Three lower bounds compared for a hindered plane rotor

(a) A plane rotor has H = −d²/dθ² + V with V = −(1/5) cos 2θ, on 2π-periodic functions and in units of its rotational constant. E₀ is its lowest energy. Bound E₀ by a solvable potential, by a factorization and by Temple's inequality.
(b) As in (a), with V = −(1/2) cos 2θ.
(c) As in (a), with V = −cos 2θ.

Bounds are rounded outwards (lower ones down, upper ones up), and energy variances are rounded up. Gaps, percentages and ratios of misses come from the rounded numbers as printed.

(a) The ground state has no node, so work among states even in θ. With c = cos θ ∈ [−1, 1], V = 1/5 − 2c²/5.

Without V, level n is n². Since
  V + 1/5 = 2/5 − 2c²/5 = (2/5)(1 − c²) ≥ 0
min–max gives E₀ ≥ −1/5.

For real W(θ), integrating ‖ψ′ + Wψ‖² by parts gives H = A†A + U, with A = d/dθ + W and U = V + W′ − W². As A†A ≥ 0, E₀ ≥ inf U, and a number lies under U if the difference can be written with no negative term. With W = ac sin θ, U = a²c⁴ + (−a² + 2a − 2/5)c² + 1/5 − a, and inf U is largest near a = 0.198. For W = (c/5) sin θ,
  W′ = 2c²/5 − 1/5 and W² = c²/25 − c⁴/25
  U = c⁴/25 − c²/25
  U + 1/100 = c⁴/25 − c²/25 + 1/100 = (1/25)(c² − 1/2)² ≥ 0
so E₀ ≥ −1/100 = −0.01.

Let E₁ be the next level in this sector. Without V, level n is n². Since
  V + 1/5 = 2/5 − 2c²/5 = (2/5)(1 − c²) ≥ 0
min–max gives E₁ ≥ 1 − 1/5 = 4/5. If E₁ ≥ ρ, then (H − E₀)(H − ρ) ≥ 0, so a state of mean energy η < ρ and variance σ² gives Temple's bounds η − σ²/(ρ − η) ≤ E₀ ≤ η.

For ψ = 1 + c²/10, Hψ = c²/50 − c⁴/25. Averaging over the normalized measure, ⟨cⁿ⁺²⟩/⟨cⁿ⟩ = (n + 1)/(n + 2) and odd moments vanish, so ⟨c²⟩ = 1/2, ⟨c⁴⟩ = 3/8, ⟨c⁶⟩ = 5/16 and ⟨c⁸⟩ = 35/128. Then
  ‖ψ‖² = ⟨c⁴/100 + c²/5 + 1⟩ = 3/800 + 1/10 + 1 = 883/800
  (ψ, Hψ) = ⟨−c⁶/250 − 19c⁴/500 + c²/50⟩ = −1/800 − 57/4000 + 1/100 = −11/2000
  ‖Hψ‖² = ⟨c⁸/625 − c⁶/625 + c⁴/2500⟩ = 7/16000 − 1/2000 + 3/20000 = 7/80000
so η = (−11/2000)/(883/800) = −22/4415 and σ² = (7/80000)/(883/800) − (22/4415)² < 0.0000545. Thus E₀ ≥ −22/4415 − 0.0000545/(4/5 + 22/4415) > −0.005051.

So −0.005051 ≤ E₀ ≤ −0.004983, a gap of 0.035% of the zero-point energy (0.195). Numerically (uncertified) E₀ ≈ −0.0049945. On the same scale the lower bounds −0.200000, −0.010000 and −0.005051 miss it by 100%, 2.6% and 0.029%, and the upper by 0.0059%. Here Temple's inequality comes 0.0050055/0.0000565 ≈ 89 times closer than the factorization.

(b) With c = cos θ ∈ [−1, 1], V = 1/2 − c².

Without V, level n is n². Since
  V + 1/2 = 1 − c² ≥ 0
min–max gives E₀ ≥ −1/2.

With W = ac sin θ, U = a²c⁴ + (−a² + 2a − 1)c² + 1/2 − a, and inf U is largest near a = 0.475. For W = (c/2) sin θ,
  W′ = c² − 1/2 and W² = c²/4 − c⁴/4
  U = c⁴/4 − c²/4
  U + 1/16 = c⁴/4 − c²/4 + 1/16 = (1/4)(c² − 1/2)² ≥ 0
so E₀ ≥ −1/16 = −0.0625.

Without V, level n is n². Since
  V + 1/2 = 1 − c² ≥ 0
min–max gives E₁ ≥ 1 − 1/2 = 1/2.

For ψ = 1 + 3c²/10, Hψ = −3c⁴/10 + 7c²/20 − 1/10. Averaging over the normalized measure, ⟨cⁿ⁺²⟩/⟨cⁿ⟩ = (n + 1)/(n + 2) and odd moments vanish, so ⟨c²⟩ = 1/2, ⟨c⁴⟩ = 3/8, ⟨c⁶⟩ = 5/16 and ⟨c⁸⟩ = 35/128. Then
  ‖ψ‖² = ⟨9c⁴/100 + 3c²/5 + 1⟩ = 27/800 + 3/10 + 1 = 1067/800
  (ψ, Hψ) = ⟨−9c⁶/100 − 39c⁴/200 + 8c²/25 − 1/10⟩ = −9/320 − 117/1600 + 4/25 − 1/10 = −33/800
  ‖Hψ‖² = ⟨9c⁸/100 − 21c⁶/100 + 73c⁴/400 − 7c²/100 + 1/100⟩ = 63/2560 − 21/320 + 219/3200 − 7/200 + 1/100 = 31/12800
so η = (−33/800)/(1067/800) = −3/97 and σ² = (31/12800)/(1067/800) − (3/97)² < 0.00086. Thus E₀ ≥ −3/97 − 0.00086/(1/2 + 3/97) > −0.03255.

So −0.03255 ≤ E₀ ≤ −0.03092, a gap of 0.35% of the zero-point energy (0.469). Numerically (uncertified) E₀ ≈ −0.031039. On the same scale the lower bounds −0.50000, −0.06250 and −0.03255 miss it by 100%, 6.7% and 0.32%, and the upper by 0.025%. Here Temple's inequality comes 0.031461/0.001511 ≈ 21 times closer than the factorization.

(c) With c = cos θ ∈ [−1, 1], V = 1 − 2c².

Without V, level n is n². Since
  V + 1 = 2 − 2c² = 2(1 − c²) ≥ 0
min–max gives E₀ ≥ −1.

With W = (bc³ + ac) sin θ, U = b²c⁸ + (2ab − b²)c⁶ + (a² − 2ab + 4b)c⁴ + (−a² + 2a − 3b − 2)c² + 1 − a, and inf U is largest near a = 1.08 and b = −0.211. For W = (107c/100 − 41c³/200) sin θ,
  W′ = −41c⁴/50 + 551c²/200 − 107/100 and W² = −1681c⁸/40000 + 19229c⁶/40000 − 3959c⁴/2500 + 11449c²/10000
  U = 1681c⁸/40000 − 19229c⁶/40000 + 1909c⁴/2500 − 3899c²/10000 − 7/100
  U + 27/200 = (1 − c²)[(c² − 2/5)²(10127/25000 − 1681c²/40000) + 92c²/15625 + 117/625000] ≥ 0
so E₀ ≥ −27/200 = −0.135.

Without V, level n is n². Since
  V + 1 = 2 − 2c² = 2(1 − c²) ≥ 0
min–max gives E₁ ≥ 1 − 1 = 0.

For ψ = 1 + 2c²/3, Hψ = −4c⁴/3 + 4c²/3 − 1/3. Averaging over the normalized measure, ⟨cⁿ⁺²⟩/⟨cⁿ⟩ = (n + 1)/(n + 2) and odd moments vanish, so ⟨c²⟩ = 1/2, ⟨c⁴⟩ = 3/8, ⟨c⁶⟩ = 5/16 and ⟨c⁸⟩ = 35/128. Then
  ‖ψ‖² = ⟨4c⁴/9 + 4c²/3 + 1⟩ = 1/6 + 2/3 + 1 = 11/6
  (ψ, Hψ) = ⟨−8c⁶/9 − 4c⁴/9 + 10c²/9 − 1/3⟩ = −5/18 − 1/6 + 5/9 − 1/3 = −2/9
  ‖Hψ‖² = ⟨16c⁸/9 − 32c⁶/9 + 8c⁴/3 − 8c²/9 + 1/9⟩ = 35/72 − 10/9 + 1 − 4/9 + 1/9 = 1/24
so η = (−2/9)/(11/6) = −4/33 and σ² = (1/24)/(11/6) − (4/33)² = 35/4356. Thus E₀ ≥ −4/33 − (35/4356)/(4/33) = −3/16 = −0.1875.

So −0.1350 ≤ E₀ ≤ −0.1212, a gap of 1.6% of the zero-point energy (0.878). Numerically (uncertified) E₀ ≈ −0.12177. On the same scale the lower bounds −1.0000, −0.1350 and −0.1875 miss it by 100%, 1.5% and 7.5%, and the upper by 0.065%. Here the factorization comes 0.06573/0.01323 ≈ 5.0 times closer than Temple's inequality.